The hyperfine ground state of a manganese ion with 19 nuclei

A spin 2, S₁, has H = Σ A S₁·I (model values, MHz) with 2 × ¹H (I = 1/2, A = 15), 12 × ¹⁹F (I = 1/2, A = 5), 4 × ¹⁴N (I = 1, A = 3) and 1 × ⁵⁵Mn (I = 5/2, A = −40). Bound the lowest energy E₀.

Bounds are rounded outwards (lower ones down, upper ones up), term by term in the sums for δ and for the coupled state. Errors come from the printed bounds.

E₀ is at least the sum of the minima of H's parts, and for spins a ≤ b a dot product lies between −a(b+1) and ab. Nucleus by nucleus, E₀ ≥ −2×15×(1/2)×(2 + 1) − 12×5×(1/2)×(2 + 1) − 4×3×1×(2 + 1) − 40×2×(5/2) = −371.

Call the groups' total spins S₂ to S₅. A star of bonds has no sign problem, so by Perron–Frobenius the ground state has each at its largest size, K = 2×1/2 = 1 for S₂, 12×1/2 = 6 for S₃, 4×1 = 4 for S₄ and 5/2 for S₅. Lieb–Mattis gives its total spin, S = |1 + 6 + 4 − 5/2 − 2| = 13/2. The collinear state gives E₀ ≤ −2×(15×1 + 5×6 + 3×4 + 40×5/2) = −314, and group by group E₀ ≥ −15×1×(2 + 1) − 5×2×(6 + 1) − 3×2×(4 + 1) − 40×2×(5/2) = −345.

Slice the couplings into nested layers, each with one coupling to a sum of spins S(…):
  10 S₁·S₂ ≥ −10×1×(2 + 1) = −30
  2 S₁·S(2,3) ≥ −2×2×(7 + 1) = −32
  3 S₁·S(2,3,4) ≥ −3×2×(11 + 1) = −72
  −40 S₁·S₅ ≥ −40×2×(5/2) = −200
So E₀ ≥ −334.

The negative couplings give at least −200, and the positive ones can be treated better. Split S₁ into 4 spins 1/2, and minimize each alone. For spin 1/2 and A > 0 the ground state has every group up and the central spin down, mixed with single flip-flops. Its energy is −ΣAK/2 − δ, where the secular equation reads δ = Σ A²K/(2ΣAK + 2δ − A). Here 2ΣAK = 114 and A²K = 15²×1 = 225, 5²×6 = 150, 3²×4 = 36. The right side falls with δ, so upper and lower bounds alternate, starting from half the largest A:
  δ ≤ 7.5 gives δ ≥ 225/114 + 150/124 + 36/126 ≥ 1.973 + 1.209 + 0.285 = 3.467
  δ ≥ 3.467 gives δ ≤ 225/105.934 + 150/115.934 + 36/117.934 ≤ 2.124 + 1.294 + 0.306 = 3.724
  δ ≤ 3.724 gives δ ≥ 225/106.448 + 150/116.448 + 36/118.448 ≥ 2.1137 + 1.2881 + 0.3039 = 3.7057
  δ ≥ 3.7057 gives δ ≤ 225/106.4114 + 150/116.4114 + 36/118.4114 ≤ 2.1145 + 1.2886 + 0.3041 = 3.7072
So E₀ ≥ −200 − 4×(114/4 + 3.7072) = −328.8288.

From above, couple spins of sizes a and b to c (a ⊗ b → c), step by step. In a coupled state Sᵢ acts as gᵢS(X) (projection theorem), with g = 1 at first. Joining X to Y adds the energy G times the product S(X)·S(Y), where G = Σ A gᵢgⱼ over the bonds between them:
  Align S(1,5) to 9/2: g = 4/9 for spin 2 and 5/9 for spin 5/2, inner bonds −40×5 = −200.
  Align S(3,4) to 10: g = 2/5 for spin 4 and 3/5 for spin 6.
  S(1,5) with S₂, 9/2 ⊗ 1 → 7/2: product (15.75 − 24.75 − 2)/2 = −5.5, G = 15×(4/9) = 20/3, energy −110/3; g scales by (24.75 − 5.5)/15.75 = 11/9 and −2/9.
  S(1,2,5) with S(3,4), 7/2 ⊗ 10 → 13/2: product (48.75 − 15.75 − 110)/2 = −38.5, G = 5×(44/81)×(3/5) + 3×(2/5)×(44/81) = 308/135, energy < −87.837.
So E₀ ≤ −200 − 110/3 − 87.837 < −324.50, with S = 13/2.

Diagonalizing 405 states certifies −326.39 ≤ E₀ ≤ −326.38 MHz. Measured from the upper end, and relative to the 12.38 that it gains below the collinear state, the errors are 360% for nuclei, 150% for groups, 62% for layers, 20% for δ and 15% for the coupled state. At total Sᶻ = 13/2, ⟨Sᶻ⟩ ≈ −1.697 for S₁, 0.841 for S₂, 5.622 for S₃, 3.872 for S₄ and −2.138 for S₅.